Casimir inequalities for a spin-(1, 1, 1, ½) Heisenberg strip with four sites, one triangle and one hexagon per cell

Each cell n ∈ ℤ has spins aₙ, bₙ, cₙ and dₙ of lengths 1, 1, 1 and ½ (ħ = 1), and

H = Σₙ [aₙ·bₙ + aₙ·cₙ + cₙ·aₙ₊₁ + bₙ·dₙ + dₙ·bₙ₊₁ + cₙ·cₙ₊₁].

Bound the ground-state energy per cell, e, in exact rationals by adding angular momenta.

Bounds and percentage ranges are rounded outwards (lower ends down, upper ends up), but a fraction's decimal after ≈ is rounded to the nearest. The gap and percentages come from the printed bounds.

Averaged over n, let x = ⟨aₙ·bₙ⟩, y = ⟨aₙ·cₙ + cₙ·aₙ₊₁⟩/2, z = ⟨bₙ·dₙ + dₙ·bₙ₊₁⟩/2 and u = ⟨cₙ·cₙ₊₁⟩, so that e = x + 2y + 2z + u. A block here is two groups of spins, with one coupling inside each and one between them. The pairs in a group of total length A add up to [A(A + 1) − Σs(s + 1)]/2, and groups of lengths A ≥ B have a scalar product in [−B(A + 1), AB]. A block's lowest level, averaged over its images under the lattice's symmetries, is a linear inequality on the means, and a linear program combines these.

Single bonds give x ≥ −2, y ≥ −2, z ≥ −1 and u ≥ −2, so e ≥ −2 − 4 − 2 − 2 = −10.

Blocks of three spins:
- b₂·(d₁ + a₂) ≥ −1×(3/2 + 1), so x + z ≥ −5/2 (the last optimum had −3).
- (c₁ + a₂ + c₂)² ≥ 0 puts its three pairs' sum at or above (0 − 3×2)/2, so 2y + u ≥ −3 (was −6).
- d₁·(b₁ + b₂) ≥ −½×(2 + 1), so z ≥ −3/4 (was −1).
Then e = (x + z) + (2y + u) + z ≥ −5/2 − 3 − 3/4 = −25/4 = −6.25. An optimal point is x = −7/4, y = −1, z = −3/4, u = −1.

Blocks of four spins:
- b₂·(d₁ + a₂ + d₂) ≥ −1×(2 + 1), so x + 2z ≥ −3 (was −13/4).
Then e = (x + 2z) + (2y + u) ≥ −3 − 3 = −6. An optimal point is x = −2, y = −1, z = −1/2, u = −1. Such blocks of five or six gain nothing in x, y, z and u alone.

Bring in the uncoupled p = ⟨bₙ·cₙ + cₙ·bₙ₊₁⟩/2, which must cancel in the end:
- With c₁ + b₂ + c₂ of length 0, 1, 2 or 3, 2 a₂·(c₁ + b₂ + c₂) + c₁·b₂ + c₁·c₂ + b₂·c₂ is at least 0 − 3 = −3, −4 − 2 = −6, −6 + 0 = −6 or −8 + 3 = −5, so 2x + 4y + u + 2p ≥ −6.
- With c₁ + c₂ of length 0, 1 or 2, −b₂·(c₁ + c₂) + c₁·c₂ is at least 0 − 2 = −2, −1 − 1 = −2 or −2 + 1 = −1, so u − 2p ≥ −2.
Then e = (1/2)(2x + 4y + u + 2p) + 2z + (1/2)(u − 2p) ≥ −3 − 3/2 − 1 = −11/2 = −5.5. An optimal point is x = −3/2, y = −1/2, z = −3/4, u = −3/2, p = 1/4.

All two-group blocks of up to six among nine consecutive spins (ordered a₁, b₁, c₁, d₁, a₂, …), with 22 unknowns, give e ≥ −5.4431 from 16 inequalities, a separate certificate that is not printed. The uncoupled p was picked with hindsight, by trying subsets of the means in this program's certificate.

From above, take products of blocks in which two groups at full length are coupled to their least total spin. The projection theorem gives the moments, and a bond between blocks has their product. Periods of 1 and 2 cells were searched.
- Single spins, repeated every cell: point a₁, d₁ up and b₁, c₁ down. Then x = −1, y = −1, z = −1/2 and u = 1, so e ≤ −3.
- Pairs, repeated every cell: couple a₁ with c₁ to a singlet, so that ⟨a₁·c₁⟩ = −2; couple b₁ with d₁ to total spin ½, pointing up, so that ⟨b₁·d₁⟩ = −1, ⟨bᶻ₁⟩ = 2/3 and ⟨dᶻ₁⟩ = −1/6. Then x = 0, y = (−2 + 0)/2 = −1, z = (−1 − 1/9)/2 = −5/9 and u = 0, so e ≤ −28/9 ≈ −3.1111.
- Up to five spins, repeated every cell: couple b₁ + c₁ (spin 2) with a₁ + d₁ (spin 3/2) to total spin ½, pointing up, so that, for example, ⟨a₁·b₁⟩ = −3/2, ⟨b₁·d₁⟩ = −3/4, ⟨bᶻ₁⟩ = 1/2, ⟨aᶻ₁⟩ = −1/3 and ⟨dᶻ₁⟩ = −1/6. Then x = −3/2, y = (−3/2 − 1/6)/2 = −5/6, z = (−3/4 − 1/12)/2 = −5/12 and u = 1/4, so e ≤ −15/4 = −3.75.

Numerically, weighted clusters of 9 spins certify e ≥ −5.081 (0.2 s for the best cluster tried), and a matrix-product state of bond dimension 32 certifies e ≤ −4.854 (2 s). The gap between the rational bounds −5.4431 (from all two-group blocks) and −15/4 is 1.69, about 35% of |e| ≈ 4.854. By the numerical bounds, the rational lower bound's own error is 21 to 35% of that gap.

The matrix-product state has x = −1.431, y = −0.727, z = −0.660, u = −0.649 and p = 0.459 (uncertified). Its excess over −11/2, which includes its own error, is the sum of each inequality's slack times its multiplier:

inequality | slack | multiplier | product
2x + 4y + u + 2p ≥ −6 | 0.499 | 1/2 | 0.250
z ≥ −3/4 | 0.090 | 2 | 0.180
u − 2p ≥ −2 | 0.433 | 1/2 | 0.217

These products, from the rounded means, add up to 0.647.

With coupling J on the u bonds, e = x + 2y + 2z + Ju. Keep to coupled pairs. Other blocks then matter too:
- With c₁ + c₂ of length 0, 1 or 2, 2 a₂·(c₁ + c₂) + c₁·c₂ is at least 0 − 2 = −2, −4 − 1 = −5 or −6 + 1 = −5, so 4y + u ≥ −5.
- a₂·(c₁ + b₂ + c₂) ≥ −1×(3 + 1), so x + 2y ≥ −4.
- With c₁ + c₂ of length 0, 1 or 2, a₂·(c₁ + c₂) + 2 c₁·c₂ is at least 0 − 4 = −4, −2 − 2 = −4 or −3 + 2 = −1, so y + u ≥ −2.
- c₂·(c₁ + c₃) ≥ −1×(2 + 1), so u ≥ −3/2.

J | optimal x, y, z, u | e ≥
0 to 1/2 | −3/2, −5/4, −3/4, 0 | −11/2
1/2 to 2 | −2, −1, −1/2, −1 | −5 − J
2 to 4 | −2, −1/2, −1/2, −3/2 | −4 − (3/2)J